A bound from hypervirial identities for a quadratic-plus-quartic potential in four dimensions

(a) A particle in four dimensions has H = −∇² + V with V = r⁴/2 + r²/4 (ħ²/2m = 1). E₀ is its lowest energy with angular momentum ℓ = 1. Bound E₀ from below using only the relations between the moments of an eigenstate.
(b) As in (a), with V = r⁴/2 + r².
(c) As in (a), with V = r⁴/2 + 4r².

Bounds are rounded outwards (lower ones down, upper ones up). Gaps and percentages come from the rounded numbers as printed.

(a) Writing ψ = rYf(r), with Y a spherical harmonic, makes f a radial function in 6 dimensions, with ∇²f = f″ + 5f′/r and weight r⁵.

In an eigenstate the commutator of H with rⁿ⁺¹ d/dr averages to zero. Eliminating f′² by the equation of motion leaves E⟨rⁿ⟩ = ⟨rⁿV + rⁿ⁺¹V′/(2n + 2)⟩ − (n(n − 4)(n + 4)/(4(n + 1)))⟨rⁿ⁻²⟩. A combination of these reads E⟨w⟩ = ⟨wU⟩, and if its weight w(r) is positive then E ≥ inf U.

Here
  n = 2: E⟨r²⟩ = ⟨5r⁶/6 + r⁴/3 + 2⟩
The weight w = r² gives wU = 5r⁶/6 + r⁴/3 + 2, and
  r²(U − 19/6) = 5r⁶/6 + r⁴/3 − 19r²/6 + 2 = (r² − 1)²(5r²/6 + 2) ≥ 0
so E₀ ≥ 19/6 > 3.16.

Add
  n = 4: E⟨r⁴⟩ = ⟨7r⁸/10 + 3r⁶/10⟩
  n = 6: E⟨r⁶⟩ = ⟨9r¹⁰/14 + 2r⁸/7 − 30r⁴/7⟩
The weight w = r⁶ − 6r⁴ + 10r² = r²(r² − 3)² + r² gives wU = 9r¹⁰/14 − 137r⁸/35 + 98r⁶/15 − 20r⁴/21 + 20, and
  r²(r⁴ − 6r² + 10)(U − 22/5) = 9r¹⁰/14 − 137r⁸/35 + 32r⁶/15 + 2672r⁴/105 − 44r² + 20 = (r² − 1)²[(9/14)r²(r² − 3)² + (43/35)(r² − 4)² + 3r²/70 + 12/35] + 7r⁶/30 + 8r⁴/105 ≥ 0
so E₀ ≥ 22/5 = 4.4.

Upper bound. The mean energy of any trial state is at least E₀. The state f = e^(−ar²/2) has ⟨rⁿ⁺²⟩/⟨rⁿ⟩ = (n + 6)/(2a), and kinetic energy 3a. So ⟨H⟩ = 3a + 6/a² + 3/(4a), which has a minimum near a = 1.64, and a = 5/3 gives E₀ ≤ 5 + 54/25 + 9/20 = 761/100 = 7.61.

So 4.40 ≤ E₀ ≤ 7.61, a gap of 42% of the height above the bottom of the well. Numerically (uncertified) E₀ ≈ 7.559. On the same scale the lower bounds 3.16 and 4.40 miss it by 58% and 42%, and the upper by 0.67%.

(b) Here
  n = 2: E⟨r²⟩ = ⟨5r⁶/6 + 4r⁴/3 + 2⟩
The weight w = r² gives wU = 5r⁶/6 + 4r⁴/3 + 2, and
  r²(U − 4) = 5r⁶/6 + 4r⁴/3 − 4r² + 2 = (5/6)r²(r² − 1)² + 3(r² − 29/36)² + 23/432 ≥ 0
so E₀ ≥ 4.

Add
  n = 4: E⟨r⁴⟩ = ⟨7r⁸/10 + 6r⁶/5⟩
  n = 6: E⟨r⁶⟩ = ⟨9r¹⁰/14 + 8r⁸/7 − 30r⁴/7⟩
The weight w = r⁶ − 5r⁴ + 7r² = r²(r² − 5/2)² + 3r²/4 gives wU = 9r¹⁰/14 − 33r⁸/14 − r⁶/6 + 106r⁴/21 + 14, and
  r²(r⁴ − 5r² + 7)(U − 16/3) = 9r¹⁰/14 − 33r⁸/14 − 11r⁶/2 + 222r⁴/7 − 112r²/3 + 14 = (r² − 5/6)²[(9/14)r²(r² − 3)² + (18/7)(r² − 259/96)² + 209/512] + 107r²/672 + 23/32 ≥ 0
so E₀ ≥ 16/3 > 5.333.

Upper bound. The state f = e^(−ar²/2) has ⟨rⁿ⁺²⟩/⟨rⁿ⟩ = (n + 6)/(2a), and kinetic energy 3a. So ⟨H⟩ = 3a + 6/a² + 3/a, which has a minimum near a = 1.80, and a = 7/4 gives E₀ ≤ 21/4 + 96/49 + 12/7 = 1749/196 < 8.924.

So 5.333 ≤ E₀ ≤ 8.924, a gap of 40% of the height above the bottom of the well. Numerically (uncertified) E₀ ≈ 8.8858. On the same scale the lower bounds 4.000 and 5.333 miss it by 55% and 40%, and the upper by 0.43%.

(c) Here
  n = 2: E⟨r²⟩ = ⟨5r⁶/6 + 16r⁴/3 + 2⟩
The weight w = r² gives wU = 5r⁶/6 + 16r⁴/3 + 2, and
  r²(U − 13/2) = 5r⁶/6 + 16r⁴/3 − 13r²/2 + 2 = (169/32)(r² − 8/13)² + 5r⁶/6 + 5r⁴/96 ≥ 0
so E₀ ≥ 13/2 = 6.5.

Add
  n = 4: E⟨r⁴⟩ = ⟨7r⁸/10 + 24r⁶/5⟩
  n = 6: E⟨r⁶⟩ = ⟨9r¹⁰/14 + 32r⁸/7 − 30r⁴/7⟩
The weight w = r⁶ − 7r⁴/2 + 4r² = r²(r² − 2)² + r⁴/2 gives wU = 9r¹⁰/14 + 297r⁸/140 − 202r⁶/15 + 358r⁴/21 + 8, and
  r²(2r⁴ − 7r² + 8)(U − 42/5) = 9r¹⁰/7 + 297r⁸/70 − 656r⁶/15 + 9754r⁴/105 − 336r²/5 + 16 = (r² − 3/5)²[(r² − 2)²(9r²/7 + 153/14) + 10r²/189 + 46/63] + 854r⁶/675 + 51r⁴/350 ≥ 0
so E₀ ≥ 42/5 = 8.4.

Upper bound. The state f = e^(−ar²/2) has ⟨rⁿ⁺²⟩/⟨rⁿ⟩ = (n + 6)/(2a), and kinetic energy 3a. So ⟨H⟩ = 3a + 6/a² + 12/a, which has a minimum near a = 2.38, and a = 5/2 gives E₀ ≤ 15/2 + 24/25 + 24/5 = 663/50 = 13.26.

So 8.40 ≤ E₀ ≤ 13.26, a gap of 37% of the height above the bottom of the well. Numerically (uncertified) E₀ ≈ 13.232. On the same scale the lower bounds 6.50 and 8.40 miss it by 51% and 37%, and the upper by 0.21%.